Ternary alloy on the rectangular lattice: how to share the energy among clusters

The infinite rectangular lattice consists of the integer points (x, y), with metric R² = x² + 2y². Each site holds an atom X, Y or Z. An X or Y has the energy −μ, and a pair of them has V, labelled by its symmetry class and species. Z has no energy.

class | R² | example | pairs per site
1 | 1 | (0,0) to (1,0) | 1
2 | 2 | (0,0) to (0,1) | 1

Bound the ground-state energy per site, E₀, for (V₁_XX, V₁_YY, V₁_XY, V₂_XX, V₂_YY, V₂_XY, μ_X, μ_Y) = (12, 2, 5, 8, 6, −2, 5, 1), (4, 2, −1, 2, 1, 3, 1, 4) and (12, 5, 13, 12, 4, −4, 9, 14).

With θ and P the fractions of sites and of ordered pairs that hold those species, the energy per site is E = V₁_XX P₁_XX + V₁_YY P₁_YY + 2V₁_XY P₁_XY + V₂_XX P₂_XX + V₂_YY P₂_YY + 2V₂_XY P₂_XY − μ_X θ_X − μ_Y θ_Y. If a cluster's energy ε averages to E over its symmetry images, then E₀ ≥ min ε. Equal shares divide each coefficient by the number of such terms in the cluster. Optimized shares, from a linear program, move weight between terms that are congruent under the lattice's symmetries. Consistent marginals also allow differences of congruent products that are not in H, which average to zero too. Every bound is checked exactly on all states. The clusters need not be nested, and a site's letter also stands for its value.

sites | cluster | terms in θ_X, θ_Y, P₁_XX, P₁_YY, P₁_XY, P₂_XX, P₂_YY, P₂_XY | states up to symmetry
4 | a (0,0), b (1,0), c (0,1), d (1,1) | 4, 4, 2, 2, 4, 2, 2, 4 | 27
5 | a (0,−1), b (−1,0), c (0,0), d (1,0), e (0,1) | 5, 5, 2, 2, 4, 2, 2, 4 | 108
6 | a (0,0), b (1,0), c (0,1), d (1,1), e (0,2), f (1,2) | 6, 6, 3, 3, 6, 4, 4, 8 | 216

The 4-site cluster can be checked by hand. The table below lists its states up to symmetry, with their sums of the terms in θ_X, θ_Y, P₁_XX, P₁_YY, P₁_XY, P₂_XX, P₂_YY, P₂_XY, and their energies.
For (12, 2, 5, 8, 6, −2, 5, 1), equal shares for (θ_X, θ_Y, P₁_XX, P₁_YY, P₁_XY, P₂_XX, P₂_YY, P₂_XY) are (−5/4, −1/4, 6, 1, 5/2, 4, 3, −1), which gives ε₁ ≥ −5/2.
For (4, 2, −1, 2, 1, 3, 1, 4), equal shares are (−1/4, −1, 2, 1, −1/2, 1, 1/2, 3/2), which gives ε₂ ≥ −9/4.
For (12, 5, 13, 12, 4, −4, 9, 14), equal shares are (−9/4, −7/2, 6, 5/2, 13/2, 6, 2, −2), which gives ε₃ ≥ −35/4.

abcd | sums of its terms | 4ε₁ | 4ε₂ | 4ε₃
ZZZZ | 0, 0, 0, 0, 0, 0, 0, 0 | 0 | 0 | 0
ZZZX | 1, 0, 0, 0, 0, 0, 0, 0 | −5 | −1 | −9
ZZZY | 0, 1, 0, 0, 0, 0, 0, 0 | −1 | −4 | −14
ZZXX | 2, 0, 1, 0, 0, 0, 0, 0 | 14 | 6 | 6
ZZXY | 1, 1, 0, 0, 1, 0, 0, 0 | 4 | −7 | 3
ZZYY | 0, 2, 0, 1, 0, 0, 0, 0 | 2 | −4 | −18
ZXZX | 2, 0, 0, 0, 0, 1, 0, 0 | 6 | 2 | 6
ZXZY | 1, 1, 0, 0, 0, 0, 0, 1 | −10 | 1 | −31
ZXXZ | 2, 0, 0, 0, 0, 0, 0, 0 | −10 | −2 | −18
ZXXX | 3, 0, 1, 0, 0, 1, 0, 0 | 25 | 9 | 21
ZXXY | 2, 1, 0, 0, 1, 0, 0, 1 | −5 | −2 | −14
ZXYZ | 1, 1, 0, 0, 0, 0, 0, 0 | −6 | −5 | −23
ZXYX | 2, 1, 0, 0, 1, 1, 0, 0 | 15 | −4 | 18
ZXYY | 1, 2, 0, 1, 0, 0, 0, 1 | −7 | 1 | −35
ZYZY | 0, 2, 0, 0, 0, 0, 1, 0 | 10 | −6 | −20
ZYXX | 2, 1, 1, 0, 0, 0, 0, 1 | 9 | 8 | −16
ZYXY | 1, 2, 0, 0, 1, 0, 1, 0 | 15 | −9 | −3
ZYYZ | 0, 2, 0, 0, 0, 0, 0, 0 | −2 | −8 | −28
ZYYX | 1, 2, 0, 0, 1, 0, 0, 1 | −1 | −5 | −19
ZYYY | 0, 3, 0, 1, 0, 0, 1, 0 | 13 | −6 | −24
XXXX | 4, 0, 2, 0, 0, 2, 0, 0 | 60 | 20 | 60
XXXY | 3, 1, 1, 0, 1, 1, 0, 1 | 30 | 9 | 25
XXYY | 2, 2, 1, 1, 0, 0, 0, 2 | 8 | 14 | −28
XYXY | 2, 2, 0, 0, 2, 1, 1, 0 | 36 | −8 | 38
XYYX | 2, 2, 0, 0, 2, 0, 0, 2 | 0 | −2 | −10
XYYY | 1, 3, 0, 1, 1, 0, 1, 1 | 14 | −3 | −15
YYYY | 0, 4, 0, 2, 0, 0, 2, 0 | 28 | −4 | −20

For (12, 2, 5, 8, 6, −2, 5, 1), take species X where x + y ≡ 0 mod 2; otherwise species Z (2-site cell). Its moments (θ_X, θ_Y, P₁_XX, P₁_YY, P₁_XY, P₂_XX, P₂_YY, P₂_XY) are (1/2, 0, 0, 0, 0, 0, 0, 0), so E₀ ≤ −5/2. The table gives a lowest state of each cluster under equal shares, and its lower bounds. Gaps, in brackets, are relative to the ordering energy (a uniformly random configuration’s energy minus this one’s), 16/9 + 5/2 = 77/18. An entry “same” repeats the bound to its left.

sites | lowest state | equal | optimized | marginals
4 | ZXZY | −5/2 | same | same
5 | XZYZX | −21/5 (40%) | −8/3 (3.9%) | −5/2
6 | ZXZYZX | −17/6 (7.8%) | −5/2 | same

So E₀ = −5/2. On 5 sites equal shares pick XZYZX, which, averaged over the cluster's symmetries, gives ⟨cˣ⟩ = 0 but ⟨aˣ⟩ = 1 (aˣ is 1 if a holds X, and otherwise 0), although these are congruent. On 5 sites optimized shares still allow ZXZXZ (1/3), XYYYX (1/3) and YZXZY (1/3), which give ⟨aˣbʸ⟩ = 1/3 but ⟨aʸbˣ⟩ = 0.

For (4, 2, −1, 2, 1, 3, 1, 4), take species X at (0,0); species Z at (0,1); otherwise species Y, with periods (2,0), (0,2) (4-site cell). Its moments are (1/4, 1/2, 0, 0, 1/4, 0, 1/2, 0), so E₀ ≤ −9/4. Gaps, in brackets, are relative to the ordering energy, −2/9 + 9/4 = 73/36. Consistent marginals gain nothing over optimized shares on these clusters.

sites | lowest state | equal | optimized
4 | ZYXY | −9/4 | same
5 | YYZYY | −16/5 (47%) | −9/4
6 | XYZYXY | −5/2 (12%) | −9/4

So E₀ = −9/4. On 5 sites equal shares pick YYZYY, which gives ⟨cʸ⟩ = 0 but ⟨aʸ⟩ = 1.

For (12, 5, 13, 12, 4, −4, 9, 14), take species X where 2x + y ≡ 0 mod 4; species Z for 2; otherwise species Y (4-site cell). Its moments are (1/4, 1/2, 0, 1/2, 0, 0, 0, 1/4), so E₀ ≤ −35/4. Gaps, in brackets, are relative to the ordering energy, −2 + 35/4 = 27/4. Consistent marginals gain nothing over optimized shares on these clusters.

sites | lowest state | equal | optimized
4 | ZXYY | −35/4 | same
5 | YZXZY | −57/5 (39%) | −35/4
6 | YYZXYY | −19/2 (11%) | −35/4

So E₀ = −35/4. On 5 sites equal shares pick YZXZY, which gives ⟨bʸ⟩ = 0 but ⟨aʸ⟩ = 1.

The linear programs for the two largest clusters took 0.04 s on 5 sites and 0.06 s on 6 sites.